Cutting a 10-site piece of the triangular lattice into fragments: lower bounds in the Hubbard model

The sites, with one orbital each, lie on a triangular grid:

   1   2
     3       4
       5   6   7
 8   9
  10

The 12 nearest-neighbour bonds are 1–2–3, 5–6–7, 8–9–10, 1–3, 3–5, 4–6, 4–7, 5–9 and 8–10. The Hamiltonian is H = −t Σ hᵢⱼ + U Σ nᵢ↑nᵢ↓, where hᵢⱼ = Σσ (c†ᵢσ cⱼσ + h.c.) hops along a bond. Here t = 1 and U = 6, so energies are in units of t.

We bound E₀, the lowest energy of this finite lattice model with eight electrons, using interacting pieces of at most six sites.

Bounds are rounded outwards (lower ones down, upper ones up, after a tiny safety margin that can shift even round values). Gaps and percentages come from the printed numbers.

From above, the best determinant found, which breaks spin symmetry with |n↑ − n↓| up to 0.90, gives −5.950 and a Lanczos vector of spin 0 over 44,100 determinants gives E₀ ≤ −8.377, with a hopping energy of −11.1. For a lower bound, put xᵢ = nᵢ − 1 and qᵢ = xᵢ²/2. Since Σxᵢ = −2, the on-site terms equal 6Σqᵢ − 6, and any multiple μ(Σxᵢ + 2) can be subtracted. If H is cut into pieces, E₀ is at least the sum of their lowest eigenvalues, each taken over all electron numbers N and spins S (Anderson's bound).

Start with the bonds. Each term is shared equally among those of the 12 pieces that contain it. Here μ = −3.6, which leaves a constant of 1.2. Like pieces share a row.

piece | how many | N, S | energy ≥
−h₁₂ + 3(q₁ + q₂) + 1.8(x₁ + x₂) | 3 | 1, 1/2 | −1.301
−h₁₃ + 3q₁ + 2q₃ + 1.8x₁ + 1.2x₃ | 6 | 1, 1/2 | −1.252
−h₃₅ + 2(q₃ + q₅) + 1.2(x₃ + x₅) | 3 | 2, 0 | −1.237

So E₀ ≥ 1.2 − 3×1.301 − 6×1.252 − 3×1.237 = −13.926. The pieces' ground states disagree: ⟨q₃⟩ is 0.138 in {3, 5} but 0.238 in {2, 3} (the symmetry-averaged trial state has 0.169). Moving a little of a term to the piece where it contributes the higher energy raises the sum.

The next table tunes the shares, then adds a free-electron piece that spans the whole graph (its minimum is −Σ|one-electron levels|), and then lets overlapping pieces trade terms Sᵢ·Sⱼ, xᵢxⱼ and longer hops that cancel in the sum. Each entry has its own tuned μ. A piece that lies inside a larger one is dropped.

pieces | how many | sites in each | equal | tuned | free piece | trades | gap/hopping energy | seconds
bonds | 12 | 2 | −13.326 | −13.034 | −11.409 | −11.409 | 27% | 0.3
stars (a site and its neighbours) | 4 | 4 | −9.452 | −8.658 | −8.658 | −8.639 | 2.4% | 0.8
connected triples | 12 | 3 | −11.273 | −9.530 | −9.471 | −9.362 | 8.9% | 0.7
connected sets of four | 16 | 4 | −11.617 | −8.658 | −8.658 | −8.639 | 2.4% | 1.4
bonds with all their neighbours | 3 | 6 | −9.871 | −8.535 | −8.535 | −8.449 | 0.65% | 3.8

For the bonds with all their neighbours, the three steps remove 89%, 0% and 6% of the equal shares' gap.

Here is a whole certificate on the bonds with all their neighbours, with the shares from the column “trades” rounded. Here μ = −1.17, which leaves a constant of −3.66. One piece is left with no terms. Copies are images under the symmetries of H. A piece's slack is its mean in the symmetry-averaged trial state less its bound.

piece | copies | N, S | energy ≥ | slack
−(h₁₂ + h₁₃ + h₂₃) − 0.6h₃₅ + 0.02(h₃₆ + h₃₉) − 0.2(h₅₆ + h₅₉) − 0.04h₆₉ + 6(q₁ + q₂) + 5.6q₃ + 2q₅ + 0.2(q₆ + q₉) + 1.17(x₁ + x₂) + 1.19x₃ + 0.39x₅ − 0.01(x₆ + x₉) + 0.18x₃x₅ + 0.05(x₃x₆ + x₃x₉) − 0.09(x₅x₆ + x₅x₉) − 0.1x₆x₉ + 0.08S₃·S₅ − 0.02(S₃·S₆ + S₃·S₉) − 0.04(S₅·S₆ + S₅·S₉) + 0.04S₆·S₉ | 3 | 5, 1/2 | −1.599 | 0.027

So E₀ ≥ −3.66 − 3×1.599 = −8.457. The best entry in the table of all the cuts gives −8.449 ≤ E₀ ≤ −8.377.